Two-sided bounds on the three lowest Pᵉ levels of charges −2/3, −1, +4 with masses 3, 1, ∞

Particles 1, 2 and 3 have charges −2/3, −1, +4 and masses 3, 1, ∞, and move in continuous space. With ħ = 1,
H = p₁²/6 + p₂²/2 − 8/(3r₁) − 4/r₂ + 2/(3r₁₂),
where r₁ and r₂ are measured from particle 3.
The Pᵉ sector has L = 1 and even parity. It has no s orbitals, so its continuum starts at E∞ = −8/3, the 2p energy of the pair (1, 3). Enclose its lowest levels E₁ ≤ E₂ ≤ E₃, relative to the binding energies Bₖ = E∞ − Eₖ.

Bounds and the final ranges are rounded outwards (lower ends down, upper ends up). Gaps, shortfalls and percentages in the text come from the printed numbers, unless stated otherwise.

Dropping the repulsion. Removing the positive term 2/(3r₁₂) lowers every level and leaves the hydrogenic energies −32/(3n₁²) − 8/n₂², of which those with both particles above 2p lie in the continuum. So E₁ ≥ −4.6667 (2p2p), E₂ ≥ −3.5556 (2p3p), E₃ ≥ −3.1852 (3p2p) and E₄ ≥ −3.1667 (2p4p). Particle 1's orbital is named first, and the two are coupled to L = 1. The radial functions begin 2p ∝ r₁ exp(−4r₁), 3p ∝ r₁(1 − (4/3)r₁) exp(−(8/3)r₁), 2p ∝ r₂ exp(−2r₂), 3p ∝ r₂(1 − (2/3)r₂) exp(−(4/3)r₂) and 4p ∝ r₂(1 − r₂ + 0.2r₂²) exp(−r₂).

Bazley's projection. Part of the repulsion can be put back: summed over the lowest j of these states, Cauchy–Schwarz gives 1/r₁₂ ≥ Σ |m⟩(D⁻¹)ₘₙ⟨n| with Dₘₙ = ⟨m|r₁₂|n⟩. For 2p2p, 2p3p, 3p2p and 2p4p,
D ≈ [1.42, −0.406, −0.122, −0.165; −0.406, 3.20, −0.0222, −0.918; −0.122, −0.0222, 2.04, −0.0116; −0.165, −0.918, −0.0116, 5.79],
(2/3)D⁻¹ ≈ [0.495, 0.0703, 0.0305, 0.0253; 0.0703, 0.228, 0.00691, 0.0382; 0.0305, 0.00691, 0.329, 0.00262; 0.0253, 0.0382, 0.00262, 0.122],
whose diagonal keeps 88%, 85%, 86% and 79% of their mean repulsions 0.565, 0.269, 0.382 and 0.155. Adding such a matrix, unrounded, to the j energies and diagonalizing gives the bounds below, for some of the j tried. States left out keep their energies, and are named in brackets where they set a bound.
j | up to | E₁ ≥ | E₂ ≥ | E₃ ≥ | E₄ ≥
1 | 2p2p | −4.1963 | −3.5556 (2p3p) | −3.1852 (3p2p) | −3.1667 (2p4p)
2 | 2p3p | −4.1831 | −3.3351 | −3.1852 (3p2p) | −3.1667 (2p4p)
3 | 3p2p | −4.1811 | −3.3350 | −3.1667 (2p4p) | −2.9867 (2p5p)
4 | 2p4p | −4.1775 | −3.3276 | −3.0389 | −2.9867 (2p5p)
5 | 2p5p | −4.1759 | −3.3252 | −3.0353 | −2.9025
13 | 2p13p | −4.1736 | −3.3224 | −3.0322 | −2.8994

Temple and Lehmann. Take the bound on E₄, rounded down, as ρ = −2.9. No level lies between E₃ and ρ, so (H − E₃)(H + 2.9) ≥ 0. Any ψ with ⟨H⟩ < −2.9 and variance σ² then gives E₃ ≥ ⟨H⟩ − σ²/(−2.9 − ⟨H⟩). Temple's bound uses the third Rayleigh–Ritz function, and Lehmann's the function that maximizes the right-hand side, among
ψ = AP(Ω) exp(−4r₁ − 1.1r₂) + AP(Ω − 1) exp(−2r₁ − 2r₂) + AP(Ω − 2) exp(−4.6r₁ − 4.6r₂),
where wⱼ = xⱼ + iyⱼ, A = w₁z₂ − z₁w₂, and each P(n) is any polynomial of degree n in r₁, r₂, r₁₂ (absent for n < 0). For φ = A exp(−4r₁ − 1.1r₂), with θᵢ the angle at particle i,
Hφ/φ ≈ −3.2717 − 1.8/r₂ + 2/(3r₁₂),
[H, r₁₂]φ/φ ≈ −8/(3r₁₂) + (4/3) cos θ₁ + 1.1 cos θ₂,
so a factor 1 + 0.25r₁₂ cancels φ's pole at r₁₂ = 0. The table gives the Ritz upper bound, that function's variance, the two lower bounds, and the gap from Lehmann to Ritz.
Ω | terms | Ritz | σ² | Temple | Lehmann | gap/B₃ | seconds
1 | 5 | −2.77 | 0.189 | – | – | – | 0.02
2 | 15 | −2.954 | 0.134 | −5.5 | −3.31 | 1.0 | 0.04
3 | 34 | −3.017 | 0.0169 | −3.17 | −3.032 | 0.042 | 0.07
4 | 65 | −3.02233 | 0.00219 | −3.041 | −3.02317 | 0.0024 | 0.2
5 | 111 | −3.022690 | 1.16e-4 | −3.02364 | −3.022733 | 1.2e-4 | 0.5
6 | 175 | −3.0227053 | 6.41e-6 | −3.022758 | −3.0227088 | 9.8e-6 | 1
7 | 260 | −3.02270593 | 2.06e-7 | −3.0227077 | −3.02270624 | 8.7e-7 | 3
Up to Ω = 1 the Ritz value exceeds −2.9, so no lower bound is given. Interval arithmetic certifies −3.02270624 ≤ E₃ ≤ −3.02270593, and the upper bound gives the scale B₃ ≈ 0.3560.

A certificate of 10 terms:
ψ = (1 − 0.562r₂ + 0.245r₁₂ − 0.235r₂² − 0.177r₂r₁₂ + 0.0927r₂³ + 0.0135r₂r₁₂²) A exp(−4r₁ − 1.1r₂) + (0.076) A exp(−2r₁ − 2r₂) + (0.474 + 0.968r₂) A exp(−4.6r₁ − 4.6r₂)
has ⟨H⟩ ≈ −3.0127 and σ² ≈ 0.00333. Subtracting 0.00333/0.1127 gives E₃ ≥ −3.043, which is 0.057 B₃ short of the upper bound. Refitting without each term in turn, with unrounded coefficients, multiplies the shortfall by 2.1, 1.3, 2.5, 1.5, 2.1, 11, 1.6, 1.3, 1.7, 1.2. With so few terms the bound is still weaker than Bazley's −3.0322.

What mattered for E₃. With the space at Ω = 5 restricted in one way at a time, the unrounded bounds lie this far from the unrounded Ritz value at Ω = 7, in units of B₃:
restriction | terms | Ritz above | Lehmann below
full space | 111 | 4.5e-5 | 7.5e-5
without exp(−2r₁ − 2r₂) | 76 | 7.9e-5 | 4.6e-4
without exp(−4.6r₁ − 4.6r₂) | 91 | 1.1e-4 | 4.5e-4
no r₁₂ in P | 46 | 8.1e-4 | 0.034
even powers of r₁₂ in P | 69 | 1.2e-4 | 0.012
P linear in r₁₂ | 77 | 4.9e-5 | 7.2e-4
P quadratic in r₁₂ | 96 | 4.5e-5 | 8.7e-5
exact cusps for each exponential | 68 | 2.2e-4 | 5.4e-4

Level 2. The lower bound on E₃, rounded down, now serves as ρ = −3.023, with
ψ = AP(Ω) exp(−4r₁ − 1.4r₂) + AP(Ω − 1) exp(−2.6r₁ − 2r₂) + AP(Ω − 2) exp(−4.6r₁ − 4.6r₂). Its first term has Hφ/φ ≈ −3.6467 − 1.2/r₂ + 2/(3r₁₂).
Ω | terms | Ritz | σ² | Temple | Lehmann | gap/B₂ | seconds
1 | 5 | −3.253 | 0.0660 | −3.54 | −3.52 | 0.42 | 0.01
2 | 15 | −3.3026 | 0.00860 | −3.334 | −3.3090 | 0.010 | 0.03
3 | 34 | −3.30481 | 7.01e-4 | −3.3073 | −3.30521 | 6.3e-4 | 0.07
4 | 65 | −3.3048885 | 2.27e-5 | −3.304970 | −3.304926 | 5.9e-5 | 0.2
5 | 111 | −3.30488994 | 2.39e-6 | −3.3048985 | −3.3048945 | 7.1e-6 | 0.6
6 | 175 | −3.30489001 | 3.01e-7 | −3.3048911 | −3.30489073 | 1.1e-6 | 1
7 | 260 | −3.30489001 | 6.26e-8 | −3.30489024 | −3.30489017 | 2.5e-7 | 4
At Ω = 2, by the unrounded values, Lehmann gives up about 0.0021 in ⟨H⟩ to cut σ² from 0.00860 to 0.00233. So −3.30489017 ≤ E₂ ≤ −3.30489001, and the upper bound gives the scale B₂ ≈ 0.6382.

A certificate of 9 terms:
ψ = (1 − 0.54r₂ − 0.13r₁ + 0.19r₁₂ − 0.12r₂r₁₂ + 0.028r₁r₁₂ − 0.034r₂³ + 0.0055r₂r₁₂²) A exp(−4r₁ − 1.4r₂) + (0.13) A exp(−2.6r₁ − 2r₂)
has ⟨H⟩ ≈ −3.30387 and σ² ≈ 7.21e-4. Subtracting 7.21e-4/0.28087 gives E₂ ≥ −3.3065, which is 0.0025 B₂ short of the upper bound. Refitted without each term in turn, the shortfall grows by factors of 23, 15, 2.0, 7.8, 4.0, 1.4, 14, 1.3, 2.9.

Uncertified moments of three trial functions for E₂, where a cusp is the mean logarithmic slope of ψ/A at contact:
function | Ritz, Ω = 2 | Lehmann, Ω = 2 | Ritz, Ω = 7
⟨r₁⟩ | 0.6301 | 0.6323 | 0.6305
⟨r₂⟩ | 3.480 | 3.345 | 3.622
⟨r₁₂⟩ | 3.561 | 3.433 | 3.700
⟨1/r₁₂⟩ | 0.3592 | 0.3782 | 0.3493
cusp in r₁ (Kato's value: −4) | −4.031 | −4.006 | −4.000
cusp in r₂ (Kato's value: −2) | −2.500 | −2.072 | −2.001
cusp in r₁₂ (Kato's value: 0.25) | 0.138 | 0.169 | 0.248

Level 1. The lower bound on E₂, rounded down, now serves as ρ = −3.305, with
ψ = AP(Ω) exp(−4r₁ − 2.3r₂) + AP(Ω − 1) exp(−6.8r₁ − 6.8r₂). Its first term has Hφ/φ ≈ −5.3117 + 0.6/r₂ + 2/(3r₁₂).
Ω | terms | Ritz | σ² | Temple | Lehmann | gap/B₁ | seconds
0 | 1 | −3.99 | 0.410 | −4.59 | −4.59 | 0.41 | 0.02
1 | 5 | −4.123 | 0.0594 | −4.196 | −4.143 | 0.014 | 0.02
2 | 14 | −4.13170 | 0.00422 | −4.1369 | −4.13264 | 6.4e-4 | 0.03
3 | 30 | −4.132057 | 2.22e-4 | −4.13233 | −4.132107 | 3.4e-5 | 0.06
4 | 55 | −4.1320697 | 1.02e-5 | −4.132083 | −4.1320749 | 3.5e-6 | 0.2
6 | 140 | −4.132070183 | 1.12e-7 | −4.13207032 | −4.132070251 | 4.6e-8 | 1
At Ω = 2, by the unrounded values, Lehmann gives up about 0.0010 in ⟨H⟩ to cut σ² from 0.00422 to 0.00162. So −4.132070251 ≤ E₁ ≤ −4.132070183, and the upper bound gives the scale B₁ ≈ 1.465.

A certificate of 8 terms:
ψ = (1 + 0.25r₂ + 0.23r₁₂ + 0.26r₂² + 0.1r₁² − 0.035r₁₂² − 0.11r₁r₂² + 0.1r₁r₂r₁₂) A exp(−4r₁ − 2.3r₂)
has ⟨H⟩ ≈ −4.130188 and σ² ≈ 0.00219. Subtracting 0.00219/0.825188 gives E₁ ≥ −4.13285, which is 5.3e-4 B₁ short of the upper bound. Refitted without each term in turn, the shortfall grows by factors of 360, 12, 15, 15, 2.5, 1.7, 2.8, 2.7.

Where the slack in E₁ is. By quadrature, each range of the larger distance holds these shares of the Ritz function's probability and variance:
max(r₁, r₂) | probability at Ω = 4 | σ² at Ω = 2 | σ² at Ω = 4
below 0.2 | < 0.1% | 24.4% | 21.3%
0.2 to 0.6 | 3.2% | 35.6% | 21.3%
0.6 to 2 | 79.7% | 31.7% | 48.0%
2 to 4 | 16.9% | 6.8% | 7.3%
above 4 | 0.2% | 1.5% | 2.1%

Bazley's slack. At j = 13, with an eigenvector of about 0.995 2p2p − 0.088 2p3p − 0.026 2p4p − 0.023 3p2p + …, the bound E₁ ≥ −4.1736 falls short of the best upper bound by 0.028 B₁. By the unrounded bounds, adding the single state 3p3p recovers 0.45% of the shortfall, 3d3d 3.7%, 3p4p 0.063%, 3d4d 0.59%, 4p3p 0.036% and 4d3d 0.78%. These gains needn't add, and these states together recover 7.0%.

What follows. Far out, particle 2 feels −10/(3r), so B = 50/(9ν²) defines an effective quantum number ν. The last 3 columns show how far each lower bound falls short of the best upper one, divided by that level's scale.
k | Bₖ | ν | no repulsion | Bazley | Lehmann
1 | 1.465403516 to 1.465403585 | 1.947 to 1.948 | 0.36 | 0.028 | 4.6e-8
2 | 0.63822334 to 0.63822351 | 2.950 to 2.951 | 0.39 | 0.027 | 2.5e-7
3 | 0.35603926 to 0.35603958 | 3.950 to 3.951 | 0.46 | 0.027 | 8.7e-7